Temple's inequality by Wick ordering in two dimensions

(a) A particle in two dimensions has H = −∇² + V with V = x⁴/5 + y⁴/10 + x² + xy (ħ²/2m = 1). E₀ is its lowest energy. Enclose E₀ from the mean and variance of H in a Gaussian.
(b) As in (a), with V = x⁴/5 + y⁴/10 + 4x² + xy.

Bounds are rounded outwards (lower ones down, upper ones up), and energy variances are rounded up. Gaps and percentages come from the rounded numbers as printed.

(a) The ground state is unchanged by every reversal of coordinates that keeps V; let E₁ be the next such level. With V₀ = 4x²/9 + 4y²/9,
  V − V₀ = (1/5)(x² − 5y²/8 + 25/18)² + (7/320)(y² − 20/9)² + (1/4)(xy + 2)² − 121/81
V₀'s first such excited state is the one that grows as x² times its Gaussian, at 2/3 + 2/3 + 4/3 + 4/3 = 4, so E₁ ≥ 4 − 121/81 > 5/2 = ρ. If E₁ ≥ ρ, then (H − E₀)(H − ρ) ≥ 0, so a state of mean energy η < ρ and variance σ² gives Temple's bounds η − σ²/(ρ − η) ≤ E₀ ≤ η.

If a Gaussian φ² gives x the variance α, the Wick powers :x²: = x² − α, :x³: = x³ − 3αx and :x⁴: = x⁴ − 6αx² + 3α² are orthogonal, with ⟨(:xⁿ:)²⟩ = n!αⁿ. Mixed powers are their products. In them, the constant term of Hφ/φ is η and the rest gives σ².

Take φ = e^(−x²/2 − y²/2), with variances (1/2, 1/2). Then
  Hφ/φ = x⁴/5 + y⁴/10 + xy − y² + 2
    = (1/5):x⁴: + (1/10):y⁴: + (3/5):x²: + :xy: − (7/10):y²: + 69/40
  σ² = (1/5)²(3/2) + (1/10)²(3/2) + (3/5)²(1/2) + (1/4) + (7/10)²(1/2) ≤ 0.75
with 33% of that from :xy:. So η = 69/40 and E₀ ≥ 69/40 − 0.75/(5/2 − 69/40) = 939/1240 > 0.75.

Take φ = e^(−2x²/3 − y²/3), with variances (3/8, 3/4). Then
  Hφ/φ = x⁴/5 + y⁴/10 − 7x²/9 + xy − 4y²/9 + 2
    = (1/5):x⁴: + (1/10):y⁴: − (59/180):x²: + :xy: + (1/180):y²: + 521/320
  σ² = (1/5)²(243/512) + (1/10)²(243/32) + (59/180)²(9/32) + (9/32) + (1/180)²(9/8) ≤ 0.407
with 69% of that from :xy:. So η = 521/320 and E₀ ≥ 521/320 − 0.407/(5/2 − 521/320) > 1.16.

So 1.16 ≤ E₀ ≤ 1.63, a gap of 28% of the zero-point energy (1.66). Numerically (uncertified) E₀ ≈ 1.515. On the same scale the lower bounds 0.75 and 1.16 miss it by 46% and 21%, and the upper bounds 1.73 and 1.63 by 13% and 6.9%.

(b) With V₀ = 25x²/9 + 4y²/9,
  V − V₀ = (1/5)(x² − 5y²/12 + 35/36)² + (47/720)(y² − 485/141)² + (1/6)(xy + 1)² + (5/6)(x + 2y/5)² + y²/30 − 2863/2538
V₀'s first such excited state is the one that grows as y² times its Gaussian, at 5/3 + 2/3 + 4/3 + 4/3 = 5, so E₁ ≥ 5 − 2863/2538 > 19/5 = ρ.

Take φ = e^(−x² − y²/2), with variances (1/4, 1/2). Then
  Hφ/φ = x⁴/5 + y⁴/10 + xy − y² + 3
    = (1/5):x⁴: + (1/10):y⁴: + (3/10):x²: + :xy: − (7/10):y²: + 209/80
  σ² = (1/5)²(3/32) + (1/10)²(3/2) + (3/10)²(1/8) + (1/8) + (7/10)²(1/2) ≤ 0.4
with 61% of that from :y²:. So η = 209/80 and E₀ ≥ 209/80 − 0.4/(19/5 − 209/80) = 3459/1520 > 2.275.

Take φ = e^(−x² − y²/3), with variances (1/4, 3/4). Then
  Hφ/φ = x⁴/5 + y⁴/10 + xy − 4y²/9 + 8/3
    = (1/5):x⁴: + (1/10):y⁴: + (3/10):x²: + :xy: + (1/180):y²: + 1219/480
  σ² = (1/5)²(3/32) + (1/10)²(243/32) + (3/10)²(1/8) + (3/16) + (1/180)²(9/8) ≤ 0.279
with 67% of that from :xy:. So η = 1219/480 and E₀ ≥ 1219/480 − 0.279/(19/5 − 1219/480) > 2.318.

So 2.318 ≤ E₀ ≤ 2.540, a gap of 8.9% of the zero-point energy (2.50). Numerically (uncertified) E₀ ≈ 2.4923. On the same scale the lower bounds 2.275 and 2.318 miss it by 8.7% and 7.0%, and the upper bounds 2.613 and 2.540 by 4.8% and 1.9%.